A donor in a parabolic dot

The confinement has ω_x = 4, ω_y = 4 and ω_z = 1. In effective atomic units and without spin, H = ½p² + 8x² + 8y² + ½z² − 1/r. Enclose E, the lowest level with L_z = m = 2 and even parity under z → −z, in the 3D continuum.

Bounds, including intermediate ones, are rounded outwards (lower ones down, upper ones up). Gaps and percentages come from the printed numbers.

Expanded, H = H₀ − 1/r with H₀ = ½p² + 8ρ² + ½z², where ρ² = x² + y². Its transverse frequency is 4. Its spectrum in the sector starts at E₀ = 3·4 + 0.5·1 = 12.5.

Dropping the harmonic terms leaves the Coulomb level n = 3, so E ≥ −1/18. The tangent 8ρ² ≥ 7.937 − 1.96875/ρ² turns |m| = 2 into 0.25 and n into 1.25, so dropping the well in z, E ≥ 7.617. Giving 0.046p² to the attraction puts its level n = 3 at −(1/18)/0.092. Then H₀ − 0.046p² starts at 12.5·√0.908 ≥ 11.911. Together, E ≥ 11.307. From above, the trial function r² e^(−λr) with nℓ = 3d has ⟨H⟩ = 0.5λ² − (1/3)λ + 97/λ², and λ = 3.8 gives E ≤ 12.671.

To prove E ≥ ε, show that H − ε has no negative eigenvalue. For a share t of the kinetic energy, write H − ε = [t(p² + λ²)/2 − 1/r] + W. The bracket is diagonal in the Sturmians, which are Coulomb functions with the common exponent λ and ⟨1/r⟩ = 1. Its entries are tλn − 1, with n = radial nodes + ℓ + 1, so only the first few are negative. If W ≥ 0, then W ≥ WP(PWP)⁻¹PW for any projector P (Aronszajn), and with P on a few Sturmians that leaves a finite matrix. For one function φ, with w = ⟨s, Wφ⟩ on each Sturmian s, the determinant changes sign, so that one negative eigenvalue is lifted, if ⟨φ, Wφ⟩ + Σw²/(tλn − 1) < 0. Sturmians left out of a table have w = 0.

Take t = 0.0685, λ = 4.5 and ε = 11.366. Then H₀ − 0.03425p² starts at 12.5·√0.9315 ≥ 12.064. That is at least ε + tλ²/2 = 12.0595625, so W ≥ 0. For the single Sturmian φ with nℓ = 3d,
  Wφ = [12.57525/r − 21.491 + 8ρ² + ½z²]φ.
The table has each operator's element between s and φ at λ = 1. By scaling, w is their sum with the weights −21.491/4.5 ≈ −4.77578, 8/4.5³ ≈ 0.0877915 and 0.5/4.5³ ≈ 0.00548697, plus 12.57525 for s = φ.
s (nℓ) | overlap | ρ² | z² | w | tλn − 1 | w²/(tλn − 1)
3d | 3 | 36 | 6 | 1.4413 | −0.07525 | −27.606
4d | −√6/2 | −18√6 | −3√6 | 1.9380 | 0.233 | 16.120
5d | 0 | 36√21/7 | 6√21/7 | 2.0906 | 0.54125 | 8.0750
5g | 0 | −30√7/7 | 30√7/7 | −0.93325 | 0.54125 | 1.6092
6d | 0 | −9√14/7 | −3√14/14 | −0.42674 | 0.8495 | 0.21437
6g | 0 | 3√70/7 | −3√70/7 | 0.29512 | 0.8495 | 0.10253
The last column and ⟨φ, Wφ⟩ = 1.4413 add up to −0.044 < 0. That lifts the bracket's only negative entry, so E ≥ 11.366.

Now P takes all Sturmians with n ≤ N. The upper bound is Rayleigh–Ritz's in the same shells, with its own λ, and both are checked in interval arithmetic.
N | functions | λ | t | lower | upper | gap/binding | seconds, given λ
3 | 1 | 4.5 | 0.0685 | 11.36 | 12.8 | 1.3 | 0.009
4 | 2 | 5.5 | 0.0518 | 11.388 | 12.08 | 0.64 | 0.009
5 | 4 | 4.5 | 0.0665 | 11.403 | 11.67 | 0.25 | 0.009
7 | 9 | 5 | 0.0574 | 11.4184 | 11.469 | 0.047 | 0.01
9 | 16 | 5 | 0.05705 | 11.4250 | 11.4339 | 0.0083 | 0.01
12 | 30 | 6 | 0.04413 | 11.42673 | 11.42784 | 0.0010 | 0.02
16 | 56 | 6 | 0.04412 | 11.4269748 | 11.427004 | 2.7e-5 | 0.03
22 | 110 | 6 | 0.04412 | 11.42697947 | 11.42697990 | 4.0e-7 | 0.07
The binding energy obeys 1.07302010 ≤ E₀ − E ≤ 1.07302053, and relative gaps use its lower end. The earlier lower bounds fall short of the best upper one by 1070% (free atom), 355% (tangent), 11% (shared kinetic energy) and 5.7% (one-function projection).

Keeping only the lowest angular momenta, at N = 16 and the same λ, with t searched afresh:
max ℓ | its weight in ψ at N = 22 (uncertified) | lower | upper
2 | 0.8757 | 11.404 | 11.86
4 | 0.1070 | 11.4232 | 11.517
6 | 0.0150 | 11.4264 | 11.447
8 | 0.0020 | 11.42684 | 11.4308
10 | 2.7e-4 | 11.426960 | 11.42764

The best Ritz function's moments (uncertified), with the first trial's in brackets, are ⟨1/r⟩ ≈ 1.10 (1.27), ⟨ρ²⟩ ≈ 0.725 (0.831) and ⟨z²⟩ ≈ 0.384 (0.139).

Varying a factor on the confining frequencies:
factor | E₀ | binding at least | at most
0.3 | 3.75 | 0.6004 | 0.6005
0.7 | 8.75 | 0.9024 | 0.9025
1 | 12.5 | 1.0730 | 1.0731
1.4 | 17.5 | 1.2642 | 1.2643

The sector's lowest level of H + gρ² is concave in g, and its slope is the mean ⟨ρ²⟩. So the chords between lower bounds at ±g and E ≤ 11.42697990 enclose that mean.
g | lower at g | lower at −g | mean ≥ | ≤
2 | 12.79734237 | 9.87639998 | 0.685 | 0.776
0.2 | 11.57103225 | 11.28115531 | 0.7202 | 0.7292
0.02 | 11.44146159 | 11.41247594 | 0.7240 | 0.7252